Contact forces on a line: energy bounds for AABB and AAABB with masses 6 : 1

Particles on a continuous line, at zero total momentum, have H = Σpᵢ²/2mᵢ − Σgᵢⱼ δ(xᵢ − xⱼ), with ħ = 1, masses m_A = 6 and m_B = 1, and couplings g_AA = 0, g_AB = 4 and g_BB = 3. Like particles are bosons. Bound the bottom E of the spectrum of AABB and AAABB, and test its stability.

Bounds given as decimals are rounded outwards (lower ones down, upper ones up), and decimal values of ε down. Percentages come from the printed numbers.

Pairs. If the kinetic energy is shared out as Σaᵢⱼpᵢⱼ², with pᵢⱼ conjugate to xᵢ − xⱼ, each attractive pair contributes at least −g²/4a. With μ the reduced mass, the naive a = 1/[2μ(N − 1)], for N particles, drops the pairs' overall motion, and Hall and Post's a = (mᵢ + mⱼ)/(2μΣm) does not. Their optimized version also mixes spectators' momenta into each pᵢⱼ (particles are numbered alphabetically). Percentages are gaps to the best upper bound, relative to its size.
For AABB, the attractive pairs AB and BB get a = (7/36, 1/3) and E ≥ 4 × (−144/7) − 27/4 = −2493/28 (92%), or a = (7/24, 1/7) and E ≥ 4 × (−96/7) − 63/4 = −1977/28 (52%). With p₁₃ = (p₁ − p₃)/2 + (17/114)p₂ + (25/114)p₄ and p₃₄ = (p₃ − p₄)/2, the shares can be a = (0.33735, 0.30182), rounded down, and E ≥ −54.89 (18%).
For AAABB, the attractive pairs AB and BB get a = (7/48, 1/4) and E ≥ 6 × (−192/7) − 9 = −1215/7 (126%), or a = (49/240, 1/10) and E ≥ 6 × (−960/49) − 45/2 = −13725/98 (82%). With p₁₄ = (p₁ − p₄)/2 + (4/35)(p₂ + p₃) + (6/35)p₅ and p₄₅ = (p₄ − p₅)/2, the shares can be a = (0.27928, 0.24455), rounded down, and E ≥ −95.14 (24%).

Orderings. Cut space into the orderings of the particles, and split each contact's g into shares y and y′ for the two orderings that meet there. In one ordering, give the particles numbers u that step up by y from left to right. Completing the squares |∂ᵢΨ + 2mᵢuᵢΨ|², with Σmu shifted to 0, absorbs those shares and leaves the energy ε = −2[Σmu² − (Σmu)²/Σm], so E ≥ min ε. One choice is y = g/2. Another is Barta's, 2mᵢuᵢ = −∂ᵢ ln ψ for ψ = exp(−Σκᵢⱼ|xᵢ − xⱼ|) with κ = μg, and then ε is ψ's local energy. Mirror images are counted together.
For AABB, κ = 0 (AA), 24/7 (AB) and 3/2 (BB).
ordering | ε for y = g/2 | 2mu from ψ | its ε
AABB | −789/28 | −48/7, −48/7, 75/14, 117/14 | −1599/28
ABAB | −880/7 | −48/7, −3/2, 0, 117/14 | −1119/28
ABBA | −735/4 | −48/7, −3/2, 3/2, 48/7 | −10.09
BAAB | −16 | −117/14, 0, 0, 117/14 | −69.85
Halving is limited by ABBA, where u = (0, 2, 7/2, 11/2) and E ≥ −2[791/4 − (77/2)²/14] = −735/4 (296%). Barta's choice is limited by BAAB, and gives E ≥ −69.85 (50%).
For AAABB, κ = 0 (AA), 24/7 (AB) and 3/2 (BB).
ordering | ε for y = g/2 | 2mu from ψ | its ε
AAABB | −1179/40 | −48/7, −48/7, −48/7, 123/14, 165/14 | −119.81
AABAB | −848/5 | −48/7, −48/7, 27/14, 0, 165/14 | −79.15
AABBA | −9891/40 | −48/7, −48/7, 27/14, 69/14, 48/7 | −25.77
ABAAB | −752/5 | −48/7, −69/14, 0, 0, 165/14 | −85.52
ABABA | −400 | −48/7, −69/14, 0, 69/14, 48/7 | −32.13
BAAAB | −16 | −165/14, 0, 0, 0, 165/14 | −138.91
Halving is limited by ABABA, where u = (0, 2, 4, 6, 8) and E ≥ −2[520 − 80²/20] = −400 (421%). Barta's choice is limited by BAAAB, and gives E ≥ −138.91 (81%).

Best shares. Maximizing min ε, with y + y′ ≥ g at each contact, is a convex problem, whose solution is rounded here. The last column compares its multipliers with the orderings' probabilities in the best one-term trial state, each rounded so that they add up to 1. For AABB:
ordering | y | ε | probability
AABB | 0, 2.92, 1.5 | −48.43 | 0.341 / 0.293
ABAB | 0.52, 1.08, 3.36 | −47.98 | 0.304 / 0.347
ABBA | 0.64, 1.5, 0.64 | −48.63 | 0.071 / 0.132
BAAB | 3.48, 0, 3.48 | −48.45 | 0.284 / 0.228
So E ≥ −48.63, and with six decimals in y, E ≥ −48.31 (4.1%, 0.06 s).
For AAABB:
ordering | y | ε | probability
AAABB | 0, 0, 3.97, 1.5 | −82.46 | 0.238 / 0.189
AABAB | 0, 1.69, 0.03, 4.37 | −82.63 | 0.201 / 0.201
AABBA | 0, 1.84, 1.5, −0.37 | −82.04 | 0.095 / 0.154
ABAAB | −0.54, 2.31, 0, 4.53 | −82.26 | 0.217 / 0.224
ABABA | −0.53, 2.16, 2.16, −0.53 | −82.43 | 0.055 / 0.086
BAAAB | 4.54, 0, 0, 4.54 | −82.45 | 0.194 / 0.146
So E ≥ −82.63, and with six decimals in y, E ≥ −82.41 (7.3%, 0.03 s).

Upper bounds. The state exp(−Σ c × gap between neighbours) is continuous if each rate c depends only on the two groups that the gap separates, and an ordering then has weight Π1/c, as does its mirror image.
For AABB, ψ has c = 48/7 (A|ABB), 117/14 (B|AAB), 96/7 (AA|BB) and 117/14 (AB|AB), and the weighted mean of its unrounded ε gives E ≤ −41.67. Rates (10, 7.6, 13, 11) give −45.60, and a sum of six such terms gives −46.42 (3.0 s).
For AAABB, ψ has c = 48/7 (A|AABB), 165/14 (B|AAAB), 96/7 (AA|ABB), 165/14 (AB|AAB) and 144/7 (BB|AAA), and the weighted mean of its unrounded ε gives E ≤ −63.98. Rates (13, 10, 19, 17, 18) give −75.57, and a sum of six such terms gives −76.78 (1.1 s).

Result. The same method bounds the fragments, whose energies are the break-up thresholds. For AABB, −48.31 ≤ E ≤ −46.42. The thresholds obey E(ABB) ≥ −20.67, E(AAB) ≥ −18.11, E(AB) + E(AB) ≥ −13.72 and E(BB) + E(AA) ≥ −2.25, so AABB is stable by at least 25. For AAABB, −82.41 ≤ E ≤ −76.78. The thresholds obey E(AABB) ≥ −48.31, E(AAAB) ≥ −32.06, E(AAB) + E(AB) ≥ −24.97 and E(ABB) + E(AA) ≥ −20.67, and the rest are no lower than the last, so AAABB is stable by at least 28.